Bounds on the magnetization curve of the spin-1/2 Heisenberg antiferromagnet on the anisotropic kagome lattice, J = (1, 2/3)

Spins 1/2 sit on the infinite anisotropic kagome lattice. Its 2D cell has three sites (A, B1, B2), and B1(0,1) is B1 shifted by (0,1) cells. Each cell's six bonds form two symmetry classes:
class 1, J₁ = 1: A–B1, A–B1(0,1), A–B2, A–B2(−1,1) (making a connected net)
class 2, J₂ = 2/3: B1–B2, B1–B2(−1,0) (making chains)
H = Σ J Sᵢ·Sⱼ − h Σ Sᶻᵢ counts each bond once, with ħ = 1. Bound the ground-state energy per site e at every h ≥ 0, and the field h* at which all spins become polarized.

Decimal bounds and ranges are rounded outwards (lower ends down, upper ends up), the cone's coefficient of sin²θ up and its highest h down. Gaps and the trial energy's size come from the rounded bounds.

Let c₁, c₂ be the mean of ⟨S·S⟩ over each class, and m that of ⟨Sᶻ⟩, which by site letter is m = (1/3)m(A) + (2/3)m(B). Then e = (4/3)c₁ + (4/9)c₂ − hm. A piece with total spin T has Tᶻ ≤ T, so any rising line under its levels, plotted against T, is an operator inequality in Tᶻ. Averaged over the piece's symmetry copies, it holds for these means in any state. S₁, S₂, … are a piece's spins as listed, and a sum of spins shares its letter with its quantum number.

The bond A–B1 has levels −3/4, 1/4 at T = 0, 1, so c₁ ≥ max[−3/4, m(A) + m(B) − 3/4].
The bond B1–B2 likewise gives c₂ ≥ max[−3/4, 2m(B) − 3/4].
(a) On the triangle {A, B1, B2}, T = S₁+S₂+S₃ gives S₁·S₂ + S₁·S₃ + S₂·S₃ = (1/2)T(T+1) − 9/8. Its lowest level for each T is −3/4, 3/4 at T = 1/2, 3/2, and Tᶻ averages to m(A) + 2m(B). So
  2c₁ + c₂ ≥ max[−3/4, (3/2)m(A) + 3m(B) − 3/2].
(b) On the bow tie {A, B1, B2, B1(0,1), B2(−1,1)}, K = S₂+S₃, L = S₄+S₅, M = K+L and T = S₁+M give 2S₁·M + S₄·S₅ + S₂·S₃ = T(T+1) − M(M+1) + (1/2)L(L+1) + (1/2)K(K+1) − 9/4. Its lowest level for each T is −5/2, −5/2, 5/2 at T = 1/2, 3/2, 5/2, and Tᶻ averages to m(A) + 4m(B). So
  8c₁ + 2c₂ ≥ max[−5/2, 5m(A) + 20m(B) − 10].

Minimizing e under these, with c₁ ≤ 1/4, c₂ ≤ 1/4, |m(A)| ≤ 1/2 and |m(B)| ≤ 1/2, gives a broken line:
h | optimal c₁, c₂ | optimal m(A), m(B) | e ≥
0 to 1 | −1/4, −1/4 | 1/2, 0 | −4/9 − (1/6)h
1 to 3 | −3/8, 1/4 | 1/12, 7/24 | −7/18 − (2/9)h
above 3 | 1/4, 1/4 | 1/2, 1/2 | 4/9 − (1/2)h
As e is concave in h, and its slope is at least −1/2, only the corners need proof, each by a positive combination of the inequalities:
  h = 0: e = (2/9)(2c₁ + c₂) + (2/9)(4c₁ + c₂) ≥ −1/6 − 5/18 = −4/9
  h = 1: e = (1/9)(4c₁ + 2c₂ − 3m(A) − 6m(B)) + (2/9)(4c₁ + c₂) ≥ −1/3 − 5/18 = −11/18
  h = 3: e = (2/9)(−c₂) + (1/3)(4c₁ + 2c₂ − 3m(A) − 6m(B)) ≥ −1/18 − 1 = −19/18

Trial states give upper bounds. In the cone state the spins have azimuth 0° at A, 135° at B1, 225° at B2 in every cell, and one polar angle θ. So e ≤ −0.2357 sin²θ + (4/9) cos²θ − (1/2)h cos θ, which is least at cos θ ≈ 0.3676 h, up to 1.
State 1 has A down and the rest up: c₁ = −1/4, c₂ = 1/4 and m = 1/6, so e ≤ −2/9 − (1/6)h.
State 2 has all spins up: c₁ = 1/4, c₂ = 1/4 and m = 1/2, so e ≤ 4/9 − (1/2)h.

The pieces are added one at a time below. Gaps are relative to 0.235, the size of the trial energy at h = 0. The last column is what the inequalities allow once e is at most the trial energy, before that is rounded.
h | e ≥ from bonds | with (a) | with (b) | e ≤ | gap | m over its saturated value
0 | −1.334 | −0.556 | −0.445 | −0.235 (cone) | 89% | ≤ 0.55
0.5 | −1.334 | −0.639 | −0.528 | −0.305 (state 1) | 95% | ≤ 0.60
1 | −1.334 | −0.723 | −0.612 | −0.388 (state 1) | 95% | ≤ 0.67
1.5 | −1.334 | −0.806 | −0.723 | −0.472 (state 1) | 107% | 0.03 to 0.78
2 | −1.334 | −0.889 | −0.834 | −0.603 (cone) | 98% | 0.15 to 0.91
2.5 | −1.334 | −0.973 | −0.945 | −0.810 (cone) | 57% | 0.29 to 0.99

Above h = 3 the lower bound equals the polarized state's energy, so h* ≤ 3. The cone is lower than that state up to h = 2.720. Small tilts εu, with u = 2, −1, −1 on A, B1, B2, do better. As Σ(uᵢ − uⱼ)² is 36 and 0 by class, they change a cell's energy by ε²/2 times hΣSᵢuᵢ² − ΣJSᵢSⱼ(uᵢ − uⱼ)² = 3h − 9, which is negative for h < 3. So h* = 3 exactly.